Random springs in a harmonic triangular lattice: the zero-point energy

Atoms of mass 1 on the infinite triangular lattice have one displacement x each. A site has 6 neighbours. A bond costs ½K(x_i − x_j)², with K = 1. Independently, with probability 3/4, each bond has its stiffness multiplied by 3.
Bound the quantum ground-state energy per atom, e, with ħ = 1.

Bounds and ranges, including those in percent, are rounded outwards (lower ends down, upper ends up). Gaps and other percentages come from the printed bounds.

Let ξ = 1 or 3 be the factor on a bond's stiffness, so that ξ_k = ⟨ξᵏ⟩ = 5/2, 7, 41/2, 61, 365/2. With D the force-constant matrix in mass-weighted coordinates, e = ½ tr √D per atom. This is 1.18522 to 1.18525 if every ξ = 1, and 2.05286 to 2.05290 if every ξ = 3. It is jointly concave in the ξ's and, as a trace norm, jointly convex in their square roots. By Jensen's inequality, the uniform crystal with ξ = 5/2 gives e ≤ 1.8741, and that with ξ = 2.399 ≤ ⟨√ξ⟩² gives e ≥ 1.8357. The latter is also the energy of two pure domains, up to rounding.

At most μ₀ = 1 mode per atom can have ω > 0. The moments μ_k = tr Dᵏ per atom are sums over closed walks on the springs. Staying on one has the weight K(1/m_i + 1/m_j), and stepping to another at the same atom ±K/m. Using one bond j times brings a factor ξ_j:
μ₁ = 6ξ₁ = 15
μ₂ = 12ξ₂ + 30ξ₁² = 543/2
μ₃ = 24ξ₃ + 180ξ₁ξ₂ + 108ξ₁³ = 10659/2
μ₄ = 48ξ₄ + 480ξ₁ξ₃ + 270ξ₂² + 1404ξ₁²ξ₂ + 192ξ₁⁴ = 109683
μ₅ = 96ξ₅ + 1200ξ₁ξ₄ + 1500ξ₂ξ₃ + 4860ξ₁²ξ₃ + 5400ξ₁ξ₂² + 6240ξ₁³ξ₂ − 540ξ₁⁵ = 18637785/8

Now 2e sums ω over the modes, and μ_k sums ω²ᵏ. By Hölder's inequality, e ≤ ½√(μ₀μ₁) ≤ 1.9365 and e ≥ ½√(μ₁³/μ₂) ≥ 1.7628. Polynomials that are nonnegative for ω ≥ 0 and have no odd power beyond ω, summed over the modes, do better:
(ω − 3)²(ω − 5)²(ω² + 16ω + 79) = ω⁶ − 83ω⁴ + 3811ω² − 15360ω + 17775 ≥ 0, so 30720e ≤ 17775μ₀ + 3811μ₁ − 83μ₂ + μ₃, or e ≤ 1.8794.
ω(ω − 4)⁴(ω³ + 16ω² + 92.8ω + 204.8) = ω⁸ − 67.2ω⁶ + 1792ω⁴ − 28672ω² + 52428.8ω ≥ 0, so 104857.6e ≥ 28672μ₁ − 1792μ₂ + 67.2μ₃ − μ₄, or e ≥ 1.8311.

Such polynomials with n double roots need the moments up to μ_2n, and the best roots are Gauss nodes. The moments are exact, from an expansion in the fluctuations of ξ with the listed number of terms.
n | μ_2n/μ_(2n−1) | terms | e ≥ | e ≤ | gap/upper bound | seconds from n − 1 to n
2 | 20.6 | 208 | 1.839 | 1.876 | 2.0% | 0.003
3 | 21.7 | 2256 | 1.8544 | 1.8680 | 0.73% | 0.01
4 | 22.4 | 22689 | 1.8594 | 1.8659 | 0.35% | 0.08
5 | 22.9 | 221523 | 1.8614 | 1.8651 | 0.20% | 1
6 | 23.2 | 2120758 | 1.86250 | 1.86469 | 0.12% | 16
In all, 1.86250 ≤ e ≤ 1.86469.

The random mixture lies 1.4% to 1.6% above two pure domains. At other probabilities, with n = 5:
probability | μ₁ | μ₂ | e ≥ | e ≤ | excess over domains
0.1 | 7.2 | 64.8 | 1.2841 | 1.2884 | 0.9% to 1.3%
0.25 | 9 | 103.5 | 1.4299 | 1.4344 | 1.9% to 2.4%
0.5 | 12 | 180 | 1.6555 | 1.6597 | 2.2% to 2.6%
0.9 | 16.8 | 333.6 | 1.9767 | 1.9801 | 0.5% to 0.8%